Bounds on the magnetization curve of the spin-1 Heisenberg antiferromagnet on the square-octagon lattice, J = (1, 1/3)

Spins 1 sit on the infinite square-octagon lattice (4.8²). Its 2D cell has four sites (A1 to A4), and A4(0,−1) is A4 shifted by (0,−1) cells. Each cell's six bonds form two symmetry classes:
class 1, J₁ = 1: A1–A2, A1–A3, A2–A4, A3–A4 (making squares)
class 2, J₂ = 1/3: A1–A4(0,−1), A2–A3(1,0) (making dimers)
H = Σ J Sᵢ·Sⱼ − h Σ Sᶻᵢ counts each bond once, with ħ = 1. Bound the ground-state energy per site e at every h ≥ 0, and the field h* at which all spins become polarized.

Decimal bounds and ranges are rounded outwards (lower ends down, upper ends up). Gaps come from the rounded bounds.

Let c₁, c₂ be the mean of ⟨S·S⟩ over each class, and m that of ⟨Sᶻ⟩. Then e = c₁ + (1/6)c₂ − hm. A piece with total spin T has Tᶻ ≤ T, so any rising line under its levels, plotted against T, is an operator inequality in Tᶻ. Averaged over the piece's symmetry copies, it holds for these means in any state. S₁, S₂, … are a piece's spins as listed, and a sum of spins shares its letter with its quantum number.

The bond A1–A2 has levels −2, −1, 1 at T = 0, 1, 2, so c₁ ≥ max[−2, 2m − 2, 4m − 3].
The bond A1–A4(0,−1) likewise gives c₂ ≥ max[−2, 2m − 2, 4m − 3].
(a) On the square {A1, A4, A2, A3} (opposite corners first), K = S₁+S₂, L = S₃+S₄ and T = K+L give K·L = (1/2)T(T+1) − (1/2)L(L+1) − (1/2)K(K+1). Its lowest level for each T is −6, −5, −3, 0, 4 at T = 0, 1, 2, 3, 4, and Tᶻ averages to 4m. So
  4c₁ ≥ max[−6, 4m − 6, 8m − 7, 12m − 9, 16m − 12].
(b) On the three-arm star {A1, A2, A3, A4(0,−1)}, K = S₂+S₃+S₄ and T = S₁+K give S₁·K = (1/2)T(T+1) − (1/2)K(K+1) − 1. Its lowest level for each T is −2, −3, −4, −1, 3 at T = 0, 1, 2, 3, 4, and Tᶻ averages to 4m. So
  2c₁ + c₂ ≥ max[−4, 12m − 10, 16m − 13].

Minimizing e under these, with c₁ ≤ 1, c₂ ≤ 1 and |m| ≤ 1, gives a broken line:
h | optimal c₁, c₂ | optimal m | e ≥
0 to 2/3 | −3/2, −1 | 0 | −5/3
2/3 to 7/3 | −5/4, −3/2 | 1/4 | −3/2 − (1/4)h
7/3 to 11/3 | −3/4, −1 | 1/2 | −11/12 − (1/2)h
11/3 to 14/3 | 0, 0 | 3/4 | −(3/4)h
above 14/3 | 1, 1 | 1 | 7/6 − h
As e is concave in h, and its slope is at least −1, only the corners need proof, each by a positive combination of the inequalities:
  h = 0: e = (2/3)c₁ + (1/6)(2c₁ + c₂) ≥ −1 − 2/3 = −5/3
  h = 2/3: e = (2/3)(c₁ − m) + (1/6)(2c₁ + c₂) ≥ −1 − 2/3 = −5/3
  h = 7/3: e = (1/6)(c₂ − 2m) + (c₁ − 2m) ≥ −1/3 − 7/4 = −25/12
  h = 11/3: e = (1/6)(c₂ − 4m) + (c₁ − 3m) ≥ −1/2 − 9/4 = −11/4
  h = 14/3: e = (c₁ − 4m) + (1/6)(c₂ − 4m) ≥ −3 − 1/2 = −7/2

Trial states give upper bounds. In the cone state the spins have azimuth 0° at A1, 180° at A2, 180° at A3, 0° at A4, advancing by 180° and 180° per cell along the axes, and one polar angle θ. So e ≤ −(7/6) sin²θ + (7/6) cos²θ − h cos θ, which is least at cos θ = (3/14)h, up to 1.
State 1 has each class-1 square at its lowest level with T = Tᶻ = 0: c₁ = −3/2, c₂ = 0 and m = 0, so e ≤ −3/2.
State 2 has each class-1 square at its lowest level with T = Tᶻ = 1, shared equally by its sites: c₁ = −5/4, c₂ = 1/16 and m = 1/4, so e ≤ −119/96 − (1/4)h.
State 3 has each class-1 square at its lowest level with T = Tᶻ = 2, shared equally by its sites: c₁ = −3/4, c₂ = 1/4 and m = 1/2, so e ≤ −17/24 − (1/2)h.
State 4 has each class-1 square at its lowest level with T = Tᶻ = 3, shared equally by its sites: c₁ = 0, c₂ = 9/16 and m = 3/4, so e ≤ 3/32 − (3/4)h.
State 5 has all spins up: c₁ = 1, c₂ = 1 and m = 1, so e ≤ 7/6 − h.

The pieces are added one at a time below. Gaps are relative to 1.500, the size of the trial energy at h = 0. The last column is what the inequalities allow once e is at most the trial energy, before that is rounded.
h | e ≥ from bonds | with (a) | with (b) | e ≤ | gap | m over its saturated value
0 | −2.334 | −1.834 | −1.667 | −1.500 (state 1) | 11% | ≤ 0.25
1 | −2.334 | −1.834 | −1.750 | −1.500 (state 1) | 17% | ≤ 0.44
2 | −2.334 | −2.000 | −2.000 | −1.739 (state 2) | 17% | 0.05 to 0.61
3 | −2.667 | −2.417 | −2.417 | −2.208 (state 3) | 14% | 0.23 to 0.78
4 | −3.167 | −3.000 | −3.000 | −2.906 (state 4) | 6.3% | 0.49 to 0.90

Above h = 14/3 the lower bound equals the polarized state's energy, so h* ≤ 14/3 < 4.667. The cone is lower than that state up to h = 14/3. So h* = 14/3 exactly.